Density-matrix conditions for a seven-site cluster with nine bonds in the Hubbard model

The seven sites have one orbital each, and the nine bonds are 1–2–3–4–5, 1–4, 2–5, 2–6, 3–7 and 4–6. The Hamiltonian is H = −t Σ hᵢⱼ + U Σ nᵢ↑nᵢ↓, where hᵢⱼ = Σσ (c†ᵢσ cⱼσ + h.c.) hops along a bond. Here t = 1 and U = 2, so energies are in units of t.

We bound E₀, the lowest energy of this finite lattice model with seven electrons and any spin, by minimizing ⟨H⟩ under conditions that every two-electron density matrix obeys. The dual solutions are verified in interval arithmetic.

Bounds are rounded outwards (lower ones down, upper ones up, after a tiny safety margin that can shift even round values). Gaps, gains and their percentages come from the printed numbers.

The one-electron levels are ±2.877, ±0.852 and 0 (three times), so seven free electrons leave an open shell, with three in the three orbitals at 0. The best determinant found gives E₀ ≤ −5.0660 and a Lanczos vector of spin 1/2 over 1225 determinants gives E₀ ≤ −5.3482, a correlation energy of 0.2822.

Averaged over spin rotations and the 12 permutations of the sites that preserve H, the one- and two-electron density matrices have 159 distinct entries, which fix ⟨H⟩ and are tied by ⟨Σnᵢ⟩ = 7 and ⟨c†c(Σnᵢ − 7)⟩ = 0. Condition D asks for ⟨A†A⟩ ≥ 0 for every combination A of products cc, which gives blocks of 28 singlet and 21 triplet pairs. Alone, it lets all 21 electron pairs take the ground state of two electrons with the one-body terms divided by 6. That energy is at least −0.8300 for a singlet and −0.6214 for a triplet, so E₀ ≥ 21×(−0.8300) = −17.4300. This puts 6.43 electrons in one orbital.

Q does the same for c†c†, and G for c†c less a constant, with 49 charge and 49 spin operators. T1 and T2 ask for ⟨A†A + AA†⟩ ≥ 0 with A made of ccc or of c†cc, in which three-electron terms cancel; T2 has 343 spin-½ and 147 spin-3/2 operators. Symmetry splits the blocks further.

conditions | largest block | seconds | E₀ ≥ | gap/correlation energy
DQ | 17 | 0.04 | −5.860 | 181%
DG | 27 | 0.08 | −5.454 | 37%
DQG | 27 | 0.1 | −5.4357 | 31%
DQG + T1 | 50 | 0.2 | −5.3741 | 9.2%
DQG + T2 terms within a bond | 29 | 0.1 | −5.4357 | 31%
DQG + T2 terms on any two sites | 71 | 0.2 | −5.4204 | 26%
DQG + T1 + T2 | 155 | 1.3 | −5.3614 | 4.7%
DQG at Sᶻ = ½, without the spin average | 53 | 0.4 | −5.3996 | 18%

The optima found violate the missing conditions by these lowest eigenvalues, for A with a unit vector of coefficients over distinct products of spin orbitals.

optimum | Q (singlet, triplet) | G (charge, spin) | T1 (spin ½, 3/2) | T2 (spin ½, 3/2)
D | −2.4, −2.4 | −2.6, −16 | −2.4, −2.4 | −16, −16
DQ | imposed | −0.26, −0.18 | −0.13, −0.047 | −0.29, −0.20
DG | −0.033, −0.0035 | imposed | −0.038, −0.014 | −0.050, −0.020
DQG | imposed | imposed | −0.016, −0.013 | −0.022, −0.021
DQG + T1 | imposed | imposed | imposed | −0.012, −0.016

A most violated T2 operator at the DQG optimum has 7%, 61% and 32% of its weight on one, two and three sites. Of the 0.0743 that T1 and T2 gain together, T1 alone brings 83% and T2 within bonds 0%. Taking one block out of DQG lowers its unrounded bound by 0.097 for G's spin block, 0.027 for G's charge block, 0.017 for D's singlets and 0.017 for Q's singlets, and by under 0.001 for D's triplets or Q's triplets. Some of the uncertified optimal moments compare with the symmetry-averaged trial state's as follows.

moment | DQ | DQG | all five | trial state
⟨n₁↑n₁↓⟩ | 0.063 | 0.082 | 0.088 | 0.090
⟨n₂↑n₂↓⟩ | 0.084 | 0.122 | 0.130 | 0.133
⟨n₃↑n₃↓⟩ | 0.101 | 0.155 | 0.161 | 0.162
⟨n₇↑n₇↓⟩ | 0.090 | 0.136 | 0.141 | 0.141
⟨h₁₂⟩ | 0.714 | 0.714 | 0.719 | 0.722
⟨h₂₃⟩ | 0.490 | 0.533 | 0.520 | 0.515
⟨h₃₇⟩ | 1.698 | 1.643 | 1.661 | 1.668
⟨S₁·S₂⟩ | −0.281 | −0.249 | −0.273 | −0.275
⟨S₂·S₃⟩ | −0.068 | −0.076 | −0.064 | −0.060
⟨S₃·S₇⟩ | −0.802 | −0.465 | −0.462 | −0.464
natural occupation 3 | 1.000 | 1.000 | 1.000 | 1.000
natural occupation 4 | 1.000 | 1.000 | 1.000 | 1.000
natural occupation 5 | 1.000 | 1.000 | 1.000 | 1.000

As U varies, the first three rungs give these lower bounds.

U | best determinant | trial spin | E₀ ≤ | DQ | DG | DQG | last gap/correlation energy
−4 | −16.121 | 1/2 | −16.737 | −84.001 | −18.175 | −18.158 | 231%
1 | −6.202 | 1/2 | −6.289 | −6.498 | −6.327 | −6.320 | 36%
2 | −5.0660 | 1/2 | −5.3482 | −5.860 | −5.454 | −5.4357 | 31%
4 | −3.554 | 1/2 | −3.994 | −4.977 | −4.220 | −4.190 | 45%
8 | −2.098 | 1/2 | −2.522 | −3.900 | −2.840 | −2.820 | 70%
16 | −1.104 | 1/2 | −1.387 | −2.773 | −1.675 | −1.670 | 100%